A moment bootstrap for the spinless t–V model on the cubic lattice of columnar dimers at n = 1/2

Spinless fermions move on an infinite three-dimensional lattice with sites A and B in each cell. Each cell's bonds, with the far end's cell offset in brackets, are of three types:
  α (dimers): A–B, with t = 1, V = 4
  β (between dimers): B–A(1,0,0), with t = 0.3, V = 1.2
  γ (between dimers): A–A(0,1,0), B–B(0,1,0), A–A(0,0,1), B–B(0,0,1), with t = 0.3, V = 1.2
Each site has six bonds.

  H = Σ_bonds [−t T_ij + V q_i q_j],

with T_ij = c†_i c_j + h.c. and q_i = n_i − ½. There are n = 1/2 fermions per site, or 1 per cell, and e is the ground-state energy per site. Which families of operators raise the lower bound on e most?

Bounds on e are rounded outwards (lower ones down, upper ones up), and a tiny safety margin can shift even round values. Gaps and percentages come from the rounded bounds.

For any operators O_a, the matrix ⟨O_a† O_b⟩ is positive semidefinite. The expectation values (moments) of a ground state averaged over the symmetries of H, particle–hole included, obey this. So the least energy of all symmetric moments that do, and that have the given density, is a lower bound, which a sum of squares certifies. Sites are named by position, so B100 is site B of cell (1,0,0). The equation of motion
  [c(A111), H] = −0.3 [c(B011) + c(A101) + c(A110) + c(A112) + c(A121)] − c(B111) + 1.2 [q(B011) + q(A101) + q(A110) + q(A112) + q(A121)] c(A111) + 4 q(B111) c(A111)
suggests which O to try.

Positive density matrices on single bonds, kept throughout, give e ≥ −2.50001. At that optimum the amplitudes g = ⟨c†_i c_j⟩ around a site have Σg² = 6 × 0.500² ≈ 1.500, above Pauli's limit ⟨n⟩(1 − ⟨n⟩) = 0.500 × 0.500 ≈ 0.250. Operators are taken from windows: those of radius 0 to 2, counted in bonds, around the sites A000 B000 A001 B001 A010 B010 hold 6, 26 and 68 sites. Taking as O every c_i and c†_i in the largest window gives −1.78043. With windows of radius 0, 1 and 2 this bound is −1.96667, −1.79699 and −1.78043.

Upper bounds come from trial states. Uncorrelated sites, filled at random, have energy 0. A Hartree–Fock state in a doubled cell (densities that differ by up to 0.94 on equivalent sites) gives e ≤ −1.35590. Separate rods holding 2/3 of the bonds, in matrix-product states of bond dimension 20, give e ≤ −1.10742. A gap is the distance from a lower bound to −1.35590, relative to the energy 1.35590 gained over the uncorrelated sites.

Each round now tries every remaining family and keeps the best. One-site operators fill the window of radius 2, and the others that of radius 1, which has 44 bonds. Here a pair i, j is a bond; a triple i, j, k is any three connected sites; l is two bonds from i. Adjoints are included. The 7-site ρ is the density matrix of the sites A000 B000 A001 B001 A010 B010 A100. A ground state also has ⟨[H, O]⟩ = 0, which is tried for number-conserving O of low degree whose equation needs no new moments. Trials above a size limit were skipped. Each entry is the rise of the rounded lower bound, in percent of the distance 0.42453 from −1.78043 to the upper bound, and 0 stands for anything under 0.05.
family | new moments at first | round 1 | round 2 | round 3
{n_i, c†_i c_j} | 226 | 75.8 | 4.8 | 2.4
c_i c_j | 81 | 0 | 0.1 | 0
q_i c_j | 240 | 88.5 | 5.1 | kept
q_i q_j | 79 | 0 | 0 | 0
c_i c_j c_k | 416 | 0 | 1.0 | 0
c†_i c_l | 538 | 0 | 0 | 0
c_i c_l | 284 | 0 | 0 | 0
q_i c_l | 773 | 0 | 4.4 | not tried
7-site ρ | 408 | 90.2 | kept | kept
⟨[H, O]⟩ = 0 | 0 | no equations | no equations | 0
Once 7-site ρ is in, the gain from q_i c_l grows from 0% to 4.4%. Once 7-site ρ is in, the gain from c_i c_j c_k grows from 0% to 1.0%. Most of what q_i c_j offered in round 1 is also supplied by 7-site ρ. Most of what {n_i, c†_i c_j} offered in round 1 is also supplied by 7-site ρ.

In the ladder each row adds to those above it. The last columns are some uncertified means at one optimum. Sums and limits use their unrounded values.
added | moments | largest matrix | seconds for this solve alone | lower bound | gap | T_ij on α | q_i q_j on α | T_ij on β | T_ij on γ | q_i q_j on γ | Σg² | Pauli's limit
bonds only | 6 | 2 | <0.1 | −2.50001 | 84% | 1.000 | −0.250 | 1.000 | 1.000 | −0.250 | 1.500 | 0.250
c_i | 43 | 68 | <0.1 | −1.78043 | 31% | 0.827 | −0.250 | 0.281 | 0.125 | −0.250 | 0.206 | 0.250
7-site ρ | 451 | 68 | 0.4 | −1.39756 | 3.1% | 0.350 | −0.233 | 0.105 | 0.166 | −0.211 | 0.061 | 0.250
q_i c_j | 667 | 156 | 1 | −1.37578 | 1.5% | 0.373 | −0.242 | 0.087 | 0.077 | −0.213 | 0.043 | 0.250
{n_i, c†_i c_j} | 868 | 157 | 2 | −1.36575 | 0.73% | 0.349 | −0.244 | 0.083 | 0.068 | −0.217 | 0.037 | 0.250

From the bound −1.36575 after round 3, leaving out c_i costs 0.01149; q_i c_j costs 0.01149; {n_i, c†_i c_j} costs 0.01003; 7-site ρ costs 0.00012.

The gap 0.00985 of the best bound splits among the terms of H by the difference of their uncertified means:
term | coefficient per site | mean in the bound | in the best trial state | part of the gap
T_ij on α bonds | −0.5 | 0.34859 | 0.32228 | 0.0132
q_i q_j on α bonds | 2 | −0.24414 | −0.24498 | −0.0017
T_ij on β bonds | −0.15 | 0.08270 | 0.06301 | 0.0030
q_i q_j on β bonds | 0.6 | −0.21759 | −0.22001 | −0.0015
T_ij on γ bonds | −0.6 | 0.06759 | 0.05930 | 0.0050
q_i q_j on γ bonds | 2.4 | −0.21652 | −0.21990 | −0.0081

Result: −1.36575 ≤ e ≤ −1.35590, a gap of 0.73%.